Extinction rate of a population with one-way infection, hopping and coalescence

Each site of an infinite chain is empty (0) or holds a particle (1). Strings of adjacent sites change as follows:
1 → 0 at rate 1
10 → 11 at rate 1
10 → 01 and 01 → 10 at rate 1 each
11 → 10 and 11 → 01 at rate 0.5 each
Bound the gap α above the empty state: the supremum of the rates at which the mean particle number decays exponentially from every finite start.

Bounds are rounded outwards (lower ones down, upper ones up). The percentage width comes from the printed bounds.

Let [w] count the occurrences of a pattern w, with * for any site, and let a prime denote the expected rate of change. Empty sites can be eliminated, as in [10] = [1] − [11]. Then
[1]′ = −2[11]
[11]′ = [1] − 6[11] + 3[1*1] − 2[111]
[1*1]′ = 3[11] − 6[1*1] − 2[111] + 3[1**1] − 0.5[1*11] − 1.5[11*1]
[111]′ = [11] + [1*1] − 9[111] + 2[1*11] + [11*1] − 2[1111]

Lower bounds. These equations need not close. It is enough to find a combination F, at least a multiple of the particle number, with F′ ≤ −γF in every finite configuration; then α ≥ γ.
- F = [1] has F′ = −2[11]. On the configurations 1, 11, 101, 111, 1001, 1011, 1101, 1111, −F′/F is 0, 1.00, 0, 1.33, 0, 0.67, 0.67, 1.50. In general −F′ = 2[11] ≥ 0, which does not show decay.
- F = 20[1] − 7[11] = 13[1] + 7[01] has F′ = −7[1] + 2[11] − 21[1*1] + 14[111]. On the configurations 1, 11, 101, 111, 1001, 1011, 1101, 1111, −F′/F is 0.35, 0.36, 0.88, 0.52, 0.35, 0.75, 0.75, 0.61. In general −F′ − 0.35F = 0.45[11] + 21[101] + 7[111] ≥ 0, so α ≥ 0.35.
- F = 30[1] − 13[11] − 6[1*1] + 5[111] = 16[1] + 8[01] + 6[001] + [011] has F′ = −13[1] + 5[11] + 2[1*1] − 7[111] − 18[1**1] + 13[1*11] + 14[11*1] − 10[1111]. On the configurations 1, 11, 101, 111, 1001, 1011, 1101, 1111, −F′/F is 0.43, 0.45, 0.44, 0.54, 0.73, 0.52, 0.51, 0.61. In general −F′ − 0.43F = 0.1[1] + 0.59[11] + 0.58[101] + 5.43[111] + 18[1001] + 5[1011] + 4[1101] + [1111] ≥ 0, so α ≥ 0.43.

Upper bounds. Ending the process once its particles span more than 3 sites only speeds the decay. The shapes 1, 11, 101, 111 then have the generator G = [[−2,1,0,0], [3,−6,2,1], [2,2,−8,1], [0,3,2,−8]]. The vector f = (40, 39, 26, 24) has −Gf = (41, 38, 26, 23) ≤ 1.03f, so α ≤ 1.03. Widths 2, 4, 6, 9, 12 with f optimized give 1.36, 0.821, 0.635, 0.538, 0.508 (the last in 4 s).

An F with F′ ≥ −γF likewise gives α ≤ γ. Linear programs over the patterns up to each length, verified in integers, give:
length | α ≥ | α ≤ | seconds
1 | none | 2.00 | 0.2
2 | 0.354 | 1.18 | 0.2
3 | 0.448 | 0.820 | 0.2
4 | 0.477 | 0.677 | 0.2
5 | 0.487 | 0.603 | 0.3
6 | 0.491 | 0.563 | 0.5
8 | 0.493 | 0.523 | 5

So 0.493 ≤ α ≤ 0.508, a width of 3.0% of the upper bound. Of the lengths tried, 2 is the first to prove exponential extinction.